Three charges, L = 1 with even parity, symmetric: a lower bound from the local energy, built term by term

Particles 1, 2 and 3 move with masses 1, 1 and 0.5 and charges −1, −1 and 2, and their centre of mass is at rest. The distances of 1 and 2 from 3 are a and b, and from each other u. Throughout, ∇² stands for Σ∇ᵢ²/mᵢ and ∇f·∇g for Σ∇ᵢf·∇ᵢg/mᵢ, summed over the moving particles. E is the lowest level with orbital angular momentum 1 and even parity whose spatial wave function is symmetric in 1 and 2. In units with ħ = 1, in which the Coulomb energy of unit charges at unit distance is 1,
  H = −∇²/2 + V, with V = −2/a − 2/b + 1/u.
A large variational calculation gives E ≈ −0.197510 (computed), and the continuum for this symmetry starts at −1/6 (the symmetry rules out s orbitals). The task is to prove a lower bound without a basis set.

Use Hylleraas's coordinates s = a + b, t = a − b and u. Let p = ab, and let c = (a² + b² − u²)/(2ab) be the cosine of the angle at 3. So V = 1/u − 2s/p, and the configurations are |t| ≤ u ≤ s. The Cartesian coordinates x₁, y₁, x₂, y₂ are measured from 3. The lowest state with angular momentum 0 about the z axis is unique and has no nodes beyond those that its symmetry forces, so it is χ times a function of s, t and u that is even in t, where χ = (x₁y₂ − y₁x₂)st. As ∇²χ = 0, ∇²(χf) = χΔf, where Δf = ∇²f + 2∇χ·∇f/χ. Then
  |∇s|² = 6 + 4c, |∇t|² = 6 − 4c, |∇u|² = 2, ∇s·∇t = 0, ∇s·∇u = s(1 − c)/u, ∇t·∇u = t(1 + c)/u, Δs = 12/s + 12s/p + 8c/s, Δt = 12/t − 12t/p − 8c/t, Δu = 12/u.

The local energy of φ = χ exp(−S) is
  W = Hφ/φ = V + ΔS/2 − |∇S|²/2.
For any state ψ of this form, integration by parts gives ⟨ψ|H − W|ψ⟩ = ∫|∇ψ − ψ∇φ/φ|²/2 ≥ 0, so E ≥ inf W (Barta's inequality). Here S must be finite inside the region. It may have cusps, but no kink across a surface, which would add a delta function to W. W is concave in the coefficients of S, so optimizing them is a convex problem with one constraint for each configuration, and only a few constraints are active. Adding a multiple of f to S changes W at the rate Δf/2 − ∇S·∇f. It can raise the best bound by at most its coefficient times the sum of these rates, weighted by the active constraints' Lagrange multipliers. Limits are for ε → 0⁺. Where W diverges, the constraint is that its leading coefficient is not negative, and the rates are those of that coefficient. The rates use the printed coefficients. Multipliers and optimized values are only computed. The multipliers add up to 1, apart from those where W diverges, and negligible ones are left out. “Proved” means that W ≥ the bound, with its denominators cleared, was verified rigorously for all configurations by Bernstein subdivision. Proved bounds are rounded down, and the gaps and their percentages come from the bounds and E as printed.

Start with S = αs + βu, for which
  W = 6α/s + (6β + 1)/u − 3α² − β² − αβs(1 − c)/u + 2(3α − 1)s/p + 4αc/s − 2α²c.
With β = 0 and α = 0.334, E ≥ −0.56 is proved, which leaves a gap of 0.36 to the computed E.
At the optimum, the active constraints are:
  (1) s = 2/ε, t = 1/ε, u = 1/ε (both far away, in line on the same side of 3): W → −5α² − β², multiplier 1
  (2) s = 20 + ε, t = 20, u = 20 (particle 2 at 3, in line on the same side of 3): εW → 12α − 4, multiplier 0.28

Each new term comes from a scan of simple ones, with constants sized from the variational wave function. Every candidate in turn is added, with all the coefficients roughly optimized, and one is picked by how much of the gap it closes, with a penalty for a long Δf. The other candidates shown are sampled afterwards, favouring those that gain, but leaving out any that beat it or nearly tie. Pairs of the candidates shown are tried too, though some may be skipped. A pair is kept only if it looks clearly better than those tried that include the term picked and have no tiny coefficient. The search also tries dropping a term that it added earlier, or changing any constant in it. These tries are reported only when they are adopted.

Round 1. About 100 candidates are tried for a term γf, including these:
  f = t²/u, Δf = −4t²(3 + c)/u³ + 12(3 − 2c)/u − 24t²/(up).
  f = ln(20 + a) + ln(20 + b), Δf = 12/(a(20 + a)) + 2(3 + 2c)/(s(20 + a)) + 2(3 − 2c)/(t(20 + a)) − 3/(20 + a)² + 12/(b(20 + b)) + 2(3 + 2c)/(s(20 + b)) + 2(2c − 3)/(t(20 + b)) − 3/(20 + b)².
  f = t²/(20 + s + u), Δf = 12(3 − 2c)/(20 + s + u) − 24t²/(p(20 + s + u)) − 4t²(3 + 2c)/(s(20 + s + u)²) − 4t²(4 + c)/(u(20 + s + u)²) − 12st²/(p(20 + s + u)²) + 4st²(1 − c)/(u(20 + s + u)³) + 8t²(2 + c)/(20 + s + u)³.
  f = t⁴/s³, Δf = 40t²(3 − 2c)/s³ + 12t⁴(3 + 2c)/s⁵ − 84t⁴/(s³p).
  f = u³/(10 + s)², Δf = 48u/(10 + s)² + 12su(c − 1)/(10 + s)³ − 8u³(3 + 2c)/(s(10 + s)³) − 24su³/(p(10 + s)³) + 12u³(3 + 2c)/(10 + s)⁴.
  f = ln(200 + u²), Δf = 28/(200 + u²) − 8u²/(200 + u²)².
With all the coefficients optimized again:
  f | rates at (1), (2) | weighted sum | best γ | bound
  t²/u | 0, −24 | −6.7 | −0.032 | −0.39
  ln(20 + a) + ln(20 + b) | 0, 0.6 | 0.17 | 8.3 | −0.24
  t²/(20 + s + u) | 0.37, −9.3 | −2.2 | no gain (meaning under about 1% of what is left to gain)
  t⁴/s³ | 0.63, −84 | −23 | −0.0080 | −0.48
  u³/(10 + s)² | 0.84, −7.1 | −1.1 | no gain
  ln(200 + u²) | 0, 0 | 0 | no gain
Keep ln(20 + a) + ln(20 + b), so that S = αs + βu + γ(ln(20 + a) + ln(20 + b)).
With γ = 8, β = 0.09 and α = −0.01, E ≥ −0.236 is proved, which leaves a gap of 0.038.
At the optimum, the active constraints are:
  (1) s = 34.2, t = 25.7, u = 25.7 (in line on the same side of 3): multiplier 0.67
  (2) s = 1/ε + 8.5, t = 1/ε, u = 1/ε + 8.5 (particle 1 far away, in line on opposite sides of 3): multiplier 0.33
Constraint (2) lies on s = 1/ε + ℓ, t = 1/ε, u = 1/ε + ℓ for some ℓ, where
  W → 4(3α − 1)/ℓ + 12γ/(ℓ(20 + 0.5ℓ)) − (5γ² + 6γ)/(4(20 + 0.5ℓ)²) − (α + β + 0.5γ/(20 + 0.5ℓ))².

Round 2. About 90 candidates are tried for a term δf, including these:
  f = ln(50 + s + u), Δf = 4(3 + 2c)/(s(50 + s + u)) + 12/(u(50 + s + u)) + 12s/(p(50 + s + u)) − 4(2 + c)/(50 + s + u)² + 2s(c − 1)/(u(50 + s + u)²).
  f = t²/u.
  f = ln(500 + u²), Δf = 28/(500 + u²) − 8u²/(500 + u²)².
  f = ln(2000 + u²), Δf = 28/(2000 + u²) − 8u²/(2000 + u²)².
  f = u²/(10 + s)², Δf = 28/(10 + s)² + 8s(c − 1)/(10 + s)³ − 8u²(3 + 2c)/(s(10 + s)³) − 24su²/(p(10 + s)³) + 12u²(3 + 2c)/(10 + s)⁴.
With all the coefficients optimized again:
  f | rates at (1), (2) | weighted sum | best δ | bound
  ln(50 + s + u) | −0.0025, 0 | −0.0017 | −5.2 | −0.231
  t²/u | −2.5, 0.97 | −1.4 | −0.029 | −0.212
  ln(500 + u²) | 0.0096, 0 | 0.0064 | 4.1 | −0.225
  ln(2000 + u²) | 0.0047, 0 | 0.0031 | 4.5 | −0.225
  u²/(10 + s)² | 0.019, 0 | 0.013 | 1.3 | −0.221
Keep t²/u, so that S = αs + βu + γ(ln(20 + a) + ln(20 + b)) + δt²/u.
With δ = −0.03, γ = 4.6, β = 0.04 and α = 0.09, E ≥ −0.2125 is proved, which leaves a gap of 0.015.
At the optimum, the active constraints are:
  (1) s = 32, t = 20.9, u = 25.3 (72° apart as seen from 3): multiplier 0.92
  (2) s = 10, t = 0, u = 10 (in line on opposite sides of 3): multiplier 0.08

Round 3. About 90 candidates are tried for a term ηf, including these:
  f = ln(20 + s + u), Δf = 4(3 + 2c)/(s(20 + s + u)) + 12/(u(20 + s + u)) + 12s/(p(20 + s + u)) − 4(2 + c)/(20 + s + u)² + 2s(c − 1)/(u(20 + s + u)²).
  f = ln(2000 + u²).
  f = u²/(30 + s)², Δf = 28/(30 + s)² + 8s(c − 1)/(30 + s)³ − 8u²(3 + 2c)/(s(30 + s)³) − 24su²/(p(30 + s)³) + 12u²(3 + 2c)/(30 + s)⁴.
  f = t²/(30 + s)³, Δf = 12(3 − 2c)/(30 + s)³ − 24t²/(p(30 + s)³) − 12t²(3 + 2c)/(s(30 + s)⁴) − 36st²/(p(30 + s)⁴) + 24t²(3 + 2c)/(30 + s)⁵.
  f = t²/(300 + s²), Δf = 12(3 − 2c)/(300 + s²) − 24t²/(p(300 + s²)) − 12t²(3 + 2c)/(300 + s²)² − 24s²t²/(p(300 + s²)²) + 16s²t²(3 + 2c)/(300 + s²)³.
  f = u³/(10 + s)².
With all the coefficients optimized again:
  f | rates at (1), (2) | weighted sum | best η | bound
  ln(20 + s + u) | −0.0031, 0.046 | 0.00083 | 1.5 | −0.2108
  ln(2000 + u²) | 0.00063, 0.00060 | 0.00063 | 5.5 | −0.2105
  u²/(30 + s)² | 0.0022, −0.0063 | 0.0015 | 3.2 | −0.2081
  t²/(30 + s)³ | 0.000011, 0.00047 | 0.000048 | 110 | −0.2086
  t²/(300 + s²) | 0.0020, 0.075 | 0.0078 | 0.64 | −0.2088
  u³/(10 + s)² | 0.25, −0.48 | 0.19 | 0.010 | −0.2105
Keep u²/(30 + s)², so that S = αs + βu + γ(ln(20 + a) + ln(20 + b)) + δt²/u + ηu²/(30 + s)².
With η = 3, δ = −0.03, γ = 4.3, β = −0.0007 and α = 0.111, E ≥ −0.2083 is proved, which leaves a gap of 0.011.
At the optimum, the active constraints are:
  (1) s = 29, t = 17.3, u = 22.3 (74° apart as seen from 3): multiplier 0.83
  (2) s = 1/ε + 12, t = 1/ε, u = 1/ε (particle 1 far away, in line on the same side of 3): W → −5α² − 5αγ/26 − β² + βγ/26 − 2βδ − 3γ²/1352 + γδ/26 − δ² + α + 49γ/1352 − 2δ − 1/3, multiplier 0.06
  (3) s = 36.7, t = 30.2, u = 36.7 (in line on opposite sides of 3): multiplier 0.06
  (4) s = 11.5, t = 0, u = 11.5 (in line on opposite sides of 3): multiplier 0.05
Constraint (2) lies on s = 1/ε + ℓ, t = 1/ε, u = 1/ε for some ℓ, where
  W → 4(3α − 6δ − 1)/ℓ + 12γ/(ℓ(20 + 0.5ℓ)) − 3γ/(2(20 + 0.5ℓ)²) − (β + δ − 0.5γ/(20 + 0.5ℓ))² − 5(α + 0.5γ/(20 + 0.5ℓ))².

Round 4. About 90 candidates are tried for a term ζf, including these:
  f = u²/(20 + u), Δf = 28/(20 + u) − 20u/(20 + u)² + 4u²/(20 + u)³.
  f = u²/(300 + s²), Δf = 28/(300 + s²) + 8s²(c − 1)/(300 + s²)² − 12u²(3 + 2c)/(300 + s²)² − 24s²u²/(p(300 + s²)²) + 16s²u²(3 + 2c)/(300 + s²)³.
  f = t⁴/(10 + s)⁴, Δf = 40t²(3 − 2c)/(10 + s)⁴ − 48t⁴/(p(10 + s)⁴) − 16t⁴(3 + 2c)/(s(10 + s)⁵) − 48st⁴/(p(10 + s)⁵) + 40t⁴(3 + 2c)/(10 + s)⁶.
  f = ln(30 + s), Δf = 4(3 + 2c)/(s(30 + s)) + 12s/(p(30 + s)) − 2(3 + 2c)/(30 + s)².
  f = s², Δf = 36 + 24s²/p + 24c. It makes ε²W → −20ζ² at s = 1/ε + 20, t = 0, u = 20, so ζ = 0.
  f = t²u/(10 + s)², Δf = 4t²(4 + c)/(u(10 + s)²) + 12u(3 − 2c)/(10 + s)² − 24t²u/(p(10 + s)²) + 4st²(c − 1)/(u(10 + s)³) − 8t²u(3 + 2c)/(s(10 + s)³) − 24st²u/(p(10 + s)³) + 12t²u(3 + 2c)/(10 + s)⁴.
  f = t²/(20 + u), Δf = 12(3 − 2c)/(20 + u) − 24t²/(p(20 + u)) − 4t²(4 + c)/(u(20 + u)²) + 4t²/(20 + u)³.
With all the coefficients optimized again:
  f | rates at (1), (2), (3), (4) | weighted sum | best ζ | bound
  u²/(20 + u) | 0.025, 0.23, −0.35, −0.029 | 0.012 | 0.093 | −0.2073
  u²/(300 + s²) | 0.0091, 0, −0.074, −0.032 | 0.0015 | 0.25 | −0.2080
  t⁴/(10 + s)⁴ | 0.0049, 0, −0.017, 0 | 0.0030 | 0.21 | −0.2078
  ln(30 + s) | −0.0035, 0, 0.022, 0.039 | 0.00037 | 0.71 | −0.2079
  t²u/(10 + s)² | 0.11, 0.55, −1.3, 0.75 | 0.084 | 0.0029 | −0.2080
  t²/(20 + u) | −0.015, −1.8, −0.038, 0.95 | −0.075 | −0.040 | −0.2066
Keep t²/(20 + u), so that S = αs + βu + γ(ln(20 + a) + ln(20 + b)) + δt²/u + ηu²/(30 + s)² + ζt²/(20 + u).
With ζ = −0.04, η = 3, δ = −0.014, γ = 3.2, β = 0 and α = 0.147, E ≥ −0.2069 is proved, which leaves a gap of 0.0094.
At the optimum, the active constraints are:
  (1) s = 32, t = 18.7, u = 23 (62° apart as seen from 3): multiplier 0.79
  (2) s = 19.4, t = 12.8, u = 19.4 (in line on opposite sides of 3): multiplier 0.21
  (3) s = ε + ε², t = ε, u = ε (both at 3, in line on the same side of 3): ε²W → 12α + 3γ/5 − 24δ − 4, multiplier 0.00057

Round 5. About 90 candidates are tried for a term κf, including these:
  f = ln(10 + s), Δf = 4(3 + 2c)/(s(10 + s)) + 12s/(p(10 + s)) − 2(3 + 2c)/(10 + s)².
  f = u²/(10 + s)³, Δf = 28/(10 + s)³ + 12s(c − 1)/(10 + s)⁴ − 12u²(3 + 2c)/(s(10 + s)⁴) − 36su²/(p(10 + s)⁴) + 24u²(3 + 2c)/(10 + s)⁵.
  f = t²/(20 + s + u).
  f = t²/(10 + s), Δf = 12(3 − 2c)/(10 + s) − 24t²/(p(10 + s)) − 4t²(3 + 2c)/(s(10 + s)²) − 12st²/(p(10 + s)²) + 4t²(3 + 2c)/(10 + s)³.
  f = t⁴/s³.
With all the coefficients optimized again:
  f | rates at (1), (2), (3) | weighted sum | best κ | bound
  ln(10 + s) | −0.013, 0.057, 1.2 | 0.0024 | 1.2 | −0.2053
  u²/(10 + s)³ | 0.00047, −0.0030, 0 | −0.00026 | −3.9 | −0.2058
  t²/(20 + s + u) | −0.0041, 0.12, 0 | 0.022 | 0.064 | −0.2059
  t²/(10 + s) | 0.076, 0.052, 0 | 0.071 | 0.018 | −0.2060
  t⁴/s³ | 0.46, 0.53, −84 | 0.43 | 0.0015 | −0.2061
Keep ln(10 + s), so that S = αs + βu + γ(ln(20 + a) + ln(20 + b)) + δt²/u + ηu²/(30 + s)² + ζt²/(20 + u) + κ ln(10 + s).
With κ = 1, ζ = −0.06, η = 1.6, δ = −0.014, γ = 1, β = 0.01 and α = 0.181, E ≥ −0.2056 is proved, which leaves a gap of 0.0081.
At the optimum, the active constraints are:
  (1) s = 29.8, t = 16.1, u = 21.6 (70° apart as seen from 3): multiplier 0.877
  (2) s = 21.2, t = 17, u = 21.2 (in line on opposite sides of 3): multiplier 0.12
  (3) s = 1/ε + 40, t = 1/ε, u = 1/ε + 40 (particle 1 far away, in line on opposite sides of 3): multiplier 0.003

Round 6. The term ln(20 + a) + ln(20 + b) now adds little, as the others alone can reach −0.2054.
Drop it, so that S = αs + βu + δt²/u + ηu²/(30 + s)² + ζt²/(20 + u) + κ ln(10 + s).
With κ = 1.5, ζ = −0.055, η = 0.6, δ = −0.022, β = 0.02 and α = 0.194, E ≥ −0.2056 is proved, which leaves a gap of 0.0081.
At the optimum, the active constraints are:
  (1) s = 29.5, t = 15.5, u = 21.3 (71° apart as seen from 3): multiplier 0.897
  (2) s = 21.1, t = 17.5, u = 21.1 (in line on opposite sides of 3): multiplier 0.1
  (3) s = 1/ε² + 1/ε, t = 1/ε², u = 1/ε² + 1/ε (both far away, in line on opposite sides of 3): W → −α² − 2αβ + 2αδ + 2αζ − β² + 2βδ + 2βζ − 21δ² − 42δζ − 21ζ², multiplier 0.003

Round 7. About 80 candidates are tried for a term γf, including these:
  f = u²/(10 + u), Δf = 28/(10 + u) − 20u/(10 + u)² + 4u²/(10 + u)³.
  f = t²/(10 + s).
  f = u²/(3000 + s²), Δf = 28/(3000 + s²) + 8s²(c − 1)/(3000 + s²)² − 12u²(3 + 2c)/(3000 + s²)² − 24s²u²/(p(3000 + s²)²) + 16s²u²(3 + 2c)/(3000 + s²)³.
  f = t²u/s², Δf = 4t²(3 + 2c)/(s²u) + 12u(3 − 2c)/s² + 4t²u(3 + 2c)/s⁴ − 48t²u/(s²p).
  f = ln(2000 + u²).
Two more from the sample are left out, because their weighted sums of rates are unreliable.
With all the coefficients optimized again:
  f | rates at (1), (2), (3) | weighted sum | best γ | bound
  u²/(10 + u) | 0.046, −0.26, −0.58 | 0.014 | 0.18 | −0.2047
  t²/(10 + s) | 0.21, −2.5, 3.7 | −0.051 | −0.0054 | −0.2052
  u²/(3000 + s²) | 0.0014, −0.0084, 0 | 0.00042 | 0.52 | −0.2052
  t²u/s² | 0.44, −6.7, 3.7 | −0.26 | −0.0016 | −0.2051
  ln(2000 + u²) | 0.0013, −0.0047, 0 | 0.00070 | 5.6 | −0.2032
Keep ln(2000 + u²), so that S = αs + βu + δt²/u + ηu²/(30 + s)² + ζt²/(20 + u) + κ ln(10 + s) + γ ln(2000 + u²).
With γ = 5.6, κ = 1.6, ζ = −0.08, η = 0.2, δ = −0.009, β = −0.073 and α = 0.188, E ≥ −0.2035 is proved, which leaves a gap of 0.0060.
At the optimum, the active constraints are:
  (1) s = 26.5, t = 15.6, u = 20.6 (78° apart as seen from 3): multiplier 0.688
  (2) s = 35.5, t = 26.2, u = 31.7 (96° apart as seen from 3): multiplier 0.26
  (3) s = 2/ε, t = 1/ε, u = 1/ε (both far away, in line on the same side of 3): W → −5α² − β² − 2βδ − 2βζ − δ² − 2δζ − ζ², multiplier 0.05
  (4) s = 1/ε² + 1/ε, t = 1/ε², u = 1/ε² + 1/ε (both far away, in line on opposite sides of 3): W → −α² − 2αβ + 2αδ + 2αζ − β² + 2βδ + 2βζ − 21δ² − 42δζ − 21ζ², multiplier 0.002

Round 8. The term u²/(30 + s)² now adds little, as the others alone can reach −0.2032.
Drop it, so that S = αs + βu + δt²/u + ζt²/(20 + u) + κ ln(10 + s) + γ ln(2000 + u²).
With γ = 6, κ = 1.6, ζ = −0.08, δ = −0.009, β = −0.077 and α = 0.187, E ≥ −0.2035 is proved, which leaves a gap of 0.0060.
At the optimum, the active constraints are:
  (1) s = 26, t = 15.4, u = 20.3 (78° apart as seen from 3): multiplier 0.6593
  (2) s = 36.1, t = 26, u = 31.7 (93° apart as seen from 3): multiplier 0.29
  (3) s = 2/ε, t = 1/ε, u = 1/ε (both far away, in line on the same side of 3): W → −5α² − β² − 2βδ − 2βζ − δ² − 2δζ − ζ², multiplier 0.05
  (4) s = 1/ε² + 1/ε, t = 1/ε², u = 1/ε² + 1/ε (both far away, in line on opposite sides of 3): W → −α² − 2αβ + 2αδ + 2αζ − β² + 2βδ + 2βζ − 21δ² − 42δζ − 21ζ², multiplier 0.0007

Round 9. About 80 candidates are tried for a term ηf, including these:
  f = ln(300 + t²), Δf = 12(3 − 2c)/(300 + t²) − 24t²/(p(300 + t²)) + 8t²(2c − 3)/(300 + t²)².
  f = st²/(s² + t²), Δf = 4(3s² − t²)(s⁶ − 17s⁴t² + 4s⁴u² − 17s²t⁴ + t⁶ + 4t⁴u²)/(s(s² + t²)³(s² − t²)).
  f = t²u/(10 + s)².
  f = t²u/s².
  f = t², Δf = 36 − 24t²/p − 24c. It makes ε²W → −4η² at s = 2/ε, t = 1/ε, u = 1/ε, so η = 0.
With all the coefficients optimized again:
  f | rates at (1), (2), (3), (4) | weighted sum | best η | bound
  ln(300 + t²) | −0.0077, −0.014, 0, 0 | −0.0091 | −0.21 | −0.2017
  st²/(s² + t²) | −0.11, −0.20, 0.44, 0.89 | −0.11 | −0.012 | −0.2023
  t²u/(10 + s)² | 0.071, −0.12, 0.72, 4.0 | 0.051 | no gain
  t²u/s² | 0.22, −0.15, 0.72, 4.0 | 0.14 | 0.00095 | −0.2031
Keep ln(300 + t²), so that S = αs + βu + δt²/u + ζt²/(20 + u) + κ ln(10 + s) + γ ln(2000 + u²) + η ln(300 + t²).
With η = −0.2, γ = 5, κ = 1.46, ζ = −0.076, δ = −0.005, β = −0.053 and α = 0.1902, E ≥ −0.2018 is proved, which leaves a gap of 0.0043.

In all, S = 0.1902s − 0.053u − 0.005t²/u − 0.076t²/(20 + u) + 1.46 ln(10 + s) + 5 ln(2000 + u²) − 0.2 ln(300 + t²)
gives E ≥ −0.2018. The gap is 1.2% of the first one, and 14% of the binding energy. Optimized, all the terms give −0.2017, and leaving out one that was added earlier would give:
  without t²/u: −0.2017
  without t²/(20 + u): −0.2144
  without ln(10 + s): −0.395
  without ln(2000 + u²): −0.2044